Magnetization steps of spins 1 on a doubly bridged pair of tetrahedra

All 8 sites have spin s = 1. H = Σ J Sᵢ·Sⱼ over 14 bonds:
J = 1 on 1–2, 1–3, 1–4, 2–3, 2–4, 3–4, 3–6, 4–5, 5–6, 5–7, 5–8, 6–7, 6–8, 7–8
Bound the lowest energy E(S) of each total spin. With M the total Sᶻ, which M are provably the ground state's in H − hM?

Bounds on E(S) are rounded outwards (lower ones down, upper ones up). Gaps, steps and percentages come from the printed numbers.

The polarized state has E(8) = 14×1 = 14. A magnon Σ uᵢS⁻ᵢ lowers this by ε if εuᵢ = Σⱼ J sⱼ(uᵢ − uⱼ). Here Σⱼ J sⱼ is 3 on {1,2,7,8} and 4 on {3,4,5,6}, which leads to ε(ε − 4)⁴(ε − 6)(ε² − 6ε + 4) = 0. The largest ε is 6. With each spin split into 2s spins 1/2, magnons are bosons whose hard cores and SᶻSᶻ repulsion (J > 0) only raise the energy, so E(8 − k) ≥ 14 − 6k, and ε is the saturation field. A mode with this ε has u = 1 on {3,5} and −1 on {4,6}, and 0 elsewhere.

For S = 4, split H − 2M into solvable pieces, whose minima add up to a lower bound. S(A) sums the spins on the sites A, and a ⊗ b → c gives the sizes of two spins and of their sum. M′ is a piece's own M:
  S₃·S₆ is least at 1 ⊗ 1 → 0: −2; likewise S₄·S₅
  0.5 S(1,2,3,4)² − 2M′ is least at spin 1: 0.5×2 − 2×1 = −1; likewise S(5,6,7,8)²
The pieces' fields total 2 on every site. Subtract the squares' s(s+1) terms, 8. The sum is −2×2 − 2×1 − 8 = −14, so at M = S, E(S) ≥ −14 + 2S.

A moment bound minimizes ⟨H⟩ requiring only ⟨O†O⟩ ≥ 0 for spin polynomials O of a given degree (at degree 3, scalars and vectors on connected sites), and that S² acts as S(S+1) in the moments used. From degree 2 it also uses two facts about a sector's lowest state: ⟨[H, Sᵢ·Sⱼ×Sₖ]⟩ = 0, and ⟨[O, [H, O]]⟩ ≥ 0 for O = Σ c Sᵢ·Sⱼ. At S = 4 the sizes are 7 (<0.1 s), 67 (<0.1 s) and 249 (0.2 s) moments. Certified bounds on E(S), with the pieces retuned for each S:
S | multiplets | magnons ≥ | pieces ≥ | degree 1 ≥ | degree 2 ≥ | degree 3 ≥ | trial ≤
7 | 7 | 8.000 | 8.000 | 2.833 | 7.911 | 7.999 | 8.000
6 | 28 | 2.000 | 2.000 | −1.331 | 2.788 | 2.923 | 2.927
5 | 76 | −4.000 | −2.000 | −4.501 | −1.378 | −1.210 | −1.187
4 | 154 | −10.000 | −6.000 | −7.001 | −4.604 | −4.498 | −4.472
3 | 238 | −16.000 | −8.000 | −9.001 | −6.806 | −6.661 | −6.555
2 | 280 | −22.000 | −10.000 | −10.501 | −8.401 | −8.297 | −8.262
1 | 232 | −28.000 | −11.000 | −11.501 | −9.465 | −9.381 | −9.293
0 | 91 | −34.000 | −12.000 | −12.001 | −10.001 | −10.001 | −9.999

Relative to the spectrum's width, about 14 + 9.999 = 23.999, the worst gaps to the trial energies are 100% for magnons (at S = 0), 8.3% for pieces (at S = 0), 22% for degree 1 (at S = 7), 1.0% for degree 2 (at S = 3) and 0.44% for degree 3 (at S = 3).

M = S is lowest wherever its trial energy − hS is below the lower bound − hS′ of every other spin S′. That proves these steps below saturation:
  M = 0 between h = 0 and −9.381 + 9.999 = 0.618
  M = 1 between h = −9.293 + 10.001 = 0.708 and −8.297 + 9.293 = 0.996
  M = 2 between h = −8.262 + 9.381 = 1.119 and −6.661 + 8.262 = 1.601
  M = 3 between h = −6.555 + 8.297 = 1.742 and −4.498 + 6.555 = 2.057
  M = 4 between h = −4.472 + 6.661 = 2.189 and −1.21 + 4.472 = 3.262
  M = 5 between h = −1.187 + 4.498 = 3.311 and 2.923 + 1.187 = 4.11
  M = 6 between h = 2.927 + 1.21 = 4.137 and 8 − 2.927 = 5.073
  M = 7 between h = 8 − 2.923 = 5.077 and 14 − 8 = 6
The widest of these, at 1/2 of the full M, spans 18% of the saturation field.